Checking a proposed bound for the Majorana–Hubbard model on a ring of eight sites

The γᵢ are Hermitian, with γᵢγⱼ + γⱼγᵢ = 2δᵢⱼ, and act on 16 states, of both fermion parities. A string is a Hermitian product such as iγ₁γ₂, and squares to 1. A bound on the lowest eigenvalue E₀ is claimed by adding the numbered lines. Is the proof sound, and is the claim true?
  (a) H = 3iγ₁γ₂ + 3iγ₁γ₈ + 3iγ₂γ₃ + 3iγ₃γ₄ + 3iγ₄γ₅ + 3iγ₅γ₆ + 3iγ₆γ₇ + 3iγ₇γ₈ − 2γ₁γ₂γ₇γ₈ − 2γ₂γ₃γ₄γ₅ − 2γ₄γ₅γ₆γ₇
    (1) 3iγ₂γ₃ + 3iγ₄γ₅ − 2γ₂γ₃γ₄γ₅ ≥ −4, as the strings commute, and their product keeps the three terms from all being negative
    (2) 3iγ₁γ₂ + 3iγ₇γ₈ − 2γ₁γ₂γ₇γ₈ ≥ −4, as one term is frustrated
    (3) 3iγ₃γ₄ − 2γ₄γ₅γ₆γ₇ ≥ −√13, as these anticommute
    (4) 3iγ₅γ₆ + 3iγ₆γ₇ ≥ −3√2, as these anticommute
    (5) 3iγ₁γ₈ ≥ −3
    Claim: E₀ ≥ −11 − 3√2 − √13
  (b) H = iγ₁γ₂ + iγ₁γ₈ + iγ₂γ₃ + iγ₃γ₄ + iγ₄γ₅ + iγ₅γ₆ + iγ₆γ₇ + iγ₇γ₈ + γ₃γ₄γ₅γ₆ + γ₅γ₆γ₇γ₈
    (1) iγ₂γ₃ + iγ₃γ₄ ≥ −√2, as these anticommute
    (2) iγ₄γ₅ + iγ₅γ₆ ≥ −√2, as these anticommute
    (3) γ₃γ₄γ₅γ₆ + iγ₆γ₇ ≥ −√2, as these anticommute
    (4) iγ₁γ₈ + γ₅γ₆γ₇γ₈ ≥ −√2, as these anticommute
    (5) iγ₇γ₈ ≥ −1
    Claim: E₀ ≥ −1 − 4√2
  (c) H = 2iγ₁γ₂ + 2iγ₁γ₈ + 2iγ₂γ₃ + 2iγ₃γ₄ + 2iγ₄γ₅ + 2iγ₅γ₆ + 2iγ₆γ₇ + 2iγ₇γ₈ + γ₁γ₂γ₃γ₈ + γ₁γ₂γ₇γ₈ + γ₄γ₅γ₆γ₇
    (1) 2iγ₁γ₂ + 2iγ₂γ₃ ≥ −2, as when one string is ±1 the rest have mean 0
    (2) 2iγ₃γ₄ + 2iγ₄γ₅ ≥ −2, as when one string is ±1 the rest have mean 0
    (3) 2iγ₅γ₆ + 2iγ₆γ₇ ≥ −2√2, as these anticommute
    (4) γ₄γ₅γ₆γ₇ ≥ −1
    (5) 2iγ₁γ₈ + 2iγ₇γ₈ ≥ −2, as when one string is ±1 the rest have mean 0
    (6) γ₁γ₂γ₃γ₈ + γ₁γ₂γ₇γ₈ ≥ −1, as when one string is ±1 the rest have mean 0
    Claim: E₀ ≥ −8 − 2√2

Proved bounds are rounded outwards (lower ones down, upper ones up). Percentages come from the rounded numbers as printed.

(a) Line by line:
(1) (iγ₂γ₃)(iγ₄γ₅) = −γ₂γ₃γ₄γ₅, so when the first two terms are negative the third is positive. The cheapest term to give up leaves −4.
(2) (iγ₁γ₂)(iγ₇γ₈) = −γ₁γ₂γ₇γ₈, so when the first two terms are negative the third is positive. The cheapest term to give up leaves −4.
(3) (3iγ₃γ₄ − 2γ₄γ₅γ₆γ₇)² = 13, so the minimum is −√13.
(4) (3iγ₅γ₆ + 3iγ₆γ₇)² = 18, so the minimum is −3√2.
(5) (3iγ₁γ₈)² = 9, so the minimum is −3.
The left sides add up to H. So the proof is sound, and E₀ ≥ −11 − 3√2 − √13 ≥ −18.8482.

For an upper bound, start from the state with iγ₃γ₄ = iγ₆γ₇ = iγ₁γ₈ = −1, iγ₂γ₅ = 1. With c = cos θ and s = sin θ, U = exp(iθG/2) has U†PU = cP + i·sPG if P anticommutes with G. Apply U in turn for
  G = iγ₅γ₇, c₁ = 21/29, s₁ = 20/29
  G = iγ₂γ₄, c₂ = 4/5, s₂ = 3/5
  G = iγ₆γ₈, c₃ = 40/41, s₃ = −9/41
Only products of the fixed strings have nonzero means in the starting state, so ⟨iγ₁γ₂⟩ = 0, ⟨iγ₁γ₈⟩ = −c₃ = −40/41, ⟨iγ₂γ₃⟩ = −s₂ = −3/5, ⟨iγ₃γ₄⟩ = −c₂ = −4/5, ⟨iγ₄γ₅⟩ = c₁s₂ = 63/145, ⟨iγ₅γ₆⟩ = −s₁c₃ = −800/1189, ⟨iγ₆γ₇⟩ = −c₁c₃ = −840/1189, ⟨iγ₇γ₈⟩ = c₁s₃ = −189/1189, ⟨γ₁γ₂γ₇γ₈⟩ = s₁c₂c₃ = 640/1189, ⟨γ₂γ₃γ₄γ₅⟩ = c₁ = 21/29, ⟨γ₄γ₅γ₆γ₇⟩ = s₂c₃ = 24/41. This gives ⟨H⟩ = 3·(−40/41) + 3·(−3/5) + 3·(−4/5) + 3·(63/145) + 3·(−800/1189) + 3·(−840/1189) + 3·(−189/1189) − 2·(640/1189) − 2·(21/29) − 2·(24/41) ≤ −14.1337.

Hence −18.8482 ≤ E₀ ≤ −14.1337, a gap of 33% of the trial energy's depth below the spectrum's mean (at 0). Numerically (uncertified) E₀ ≈ −14.3937, so the lower bound has 94% of the slack.

(b) Line by line:
(1) (iγ₂γ₃ + iγ₃γ₄)² = 2, so the minimum is −√2.
(2) (iγ₄γ₅ + iγ₅γ₆)² = 2, so the minimum is −√2.
(3) (γ₃γ₄γ₅γ₆ + iγ₆γ₇)² = 2, so the minimum is −√2.
(4) (iγ₁γ₈ + γ₅γ₆γ₇γ₈)² = 2, so the minimum is −√2.
(5) (iγ₇γ₈)² = 1, so the minimum is −1.
The left sides add up to H − (iγ₁γ₂), not to H. With the missing term bounded by its size, the argument proves only E₀ ≥ −√2 − √2 − √2 − √2 − 1 − 1 = −2 − 4√2 ≥ −7.6569, against the claimed −1 − 4√2 ≈ −6.6569.

For an upper bound, start from the state with iγ₁γ₂ = iγ₃γ₄ = iγ₅γ₆ = iγ₇γ₈ = −1. Apply U in turn for
  G = iγ₄γ₆, c₁ = 24/25, s₁ = 7/25
  G = iγ₆γ₈, c₂ = 24/25, s₂ = 7/25
  G = iγ₁γ₃, c₃ = 12/13, s₃ = −5/13
  G = iγ₁γ₇, c₄ = 24/25, s₄ = −7/25
Then ⟨iγ₁γ₂⟩ = −c₃c₄ = −288/325, ⟨iγ₁γ₈⟩ = s₁s₂s₃c₄ + c₂s₄ = −12096/40625, ⟨iγ₂γ₃⟩ = s₃ = −5/13, ⟨iγ₃γ₄⟩ = −c₁c₃ = −288/325, ⟨iγ₄γ₅⟩ = −s₁ = −7/25, ⟨iγ₅γ₆⟩ = −c₁c₂ = −576/625, ⟨iγ₆γ₇⟩ = −s₂c₄ − s₁c₂s₃s₄ = −12096/40625, ⟨iγ₇γ₈⟩ = −c₂c₄ + s₁s₂s₃s₄ = −37097/40625, ⟨γ₃γ₄γ₅γ₆⟩ = −c₂c₃ = −288/325, ⟨γ₅γ₆γ₇γ₈⟩ = −c₁c₄ = −576/625. This gives ⟨H⟩ = −288/325 − 12096/40625 − 5/13 − 288/325 − 7/25 − 576/625 − 12096/40625 − 37097/40625 − 288/325 − 576/625 ≤ −6.6749. That is below the claimed bound, so the claim is false.

Hence −7.6569 ≤ E₀ ≤ −6.6749, a gap of 15% of the trial energy's depth below the spectrum's mean (at 0). Numerically E₀ ≈ −6.7446, so the lower bound has 93% of the slack.

(c) Line by line:
(1) (2iγ₁γ₂ + 2iγ₂γ₃)² = 8, so the minimum is −2√2, not −2. It is reached where no one string is ±1.
(2) (2iγ₃γ₄ + 2iγ₄γ₅)² = 8, so the minimum is −2√2, not −2. It is reached where no one string is ±1.
(3) (2iγ₅γ₆ + 2iγ₆γ₇)² = 8, so the minimum is −2√2.
(4) (γ₄γ₅γ₆γ₇)² = 1, so the minimum is −1.
(5) (2iγ₁γ₈ + 2iγ₇γ₈)² = 8, so the minimum is −2√2, not −2. It is reached where no one string is ±1.
(6) (γ₁γ₂γ₃γ₈ + γ₁γ₂γ₇γ₈)² = 2, so the minimum is −√2, not −1. It is reached where no one string is ±1.
The left sides add up to H. With lines (1), (2), (5) and (6) corrected, the argument proves only E₀ ≥ −2√2 − 2√2 − 2√2 − 1 − 2√2 − √2 = −1 − 9√2 ≥ −13.7280, against the claimed −8 − 2√2 ≈ −10.8284.

For an upper bound, start from the state with iγ₁γ₂ = iγ₄γ₅ = iγ₆γ₇ = iγ₃γ₈ = −1. Apply U in turn for
  G = iγ₂γ₈, c₁ = 3/5, s₁ = 4/5
  G = iγ₆γ₈, c₂ = 12/13, s₂ = −5/13
  G = iγ₄γ₆, c₃ = 4/5, s₃ = −3/5
  G = γ₁γ₂γ₄γ₈, c₄ = 12/13, s₄ = −5/13
Then ⟨iγ₁γ₂⟩ = −c₁ = −3/5, ⟨iγ₁γ₈⟩ = −s₁c₂ = −48/65, ⟨iγ₂γ₃⟩ = −s₁c₄ = −48/65, ⟨iγ₃γ₄⟩ = −c₁s₂s₃c₄ + c₂s₄ = −408/845, ⟨iγ₄γ₅⟩ = −c₃c₄ = −48/65, ⟨iγ₅γ₆⟩ = s₃ = −3/5, ⟨iγ₆γ₇⟩ = −c₂c₃ = −48/65, ⟨iγ₇γ₈⟩ = s₂c₄ − c₁c₂s₃s₄ = −408/845, ⟨γ₁γ₂γ₃γ₈⟩ = ⟨γ₄γ₅γ₆γ₇⟩ = −c₂c₄ − c₁s₂s₃s₄ = −135/169, ⟨γ₁γ₂γ₇γ₈⟩ = c₁s₂c₄ − c₂s₃s₄ = −72/169. This gives ⟨H⟩ = 2·(−3/5) + 2·(−48/65) + 2·(−48/65) + 2·(−408/845) + 2·(−48/65) + 2·(−3/5) + 2·(−48/65) + 2·(−408/845) − 135/169 − 72/169 − 135/169 ≤ −12.2627. That is below the claimed bound, so the claim is false.

Hence −13.7280 ≤ E₀ ≤ −12.2627, a gap of 12% of the trial energy's depth below the spectrum's mean (at 0). Numerically E₀ ≈ −12.3938, so the lower bound has 91% of the slack.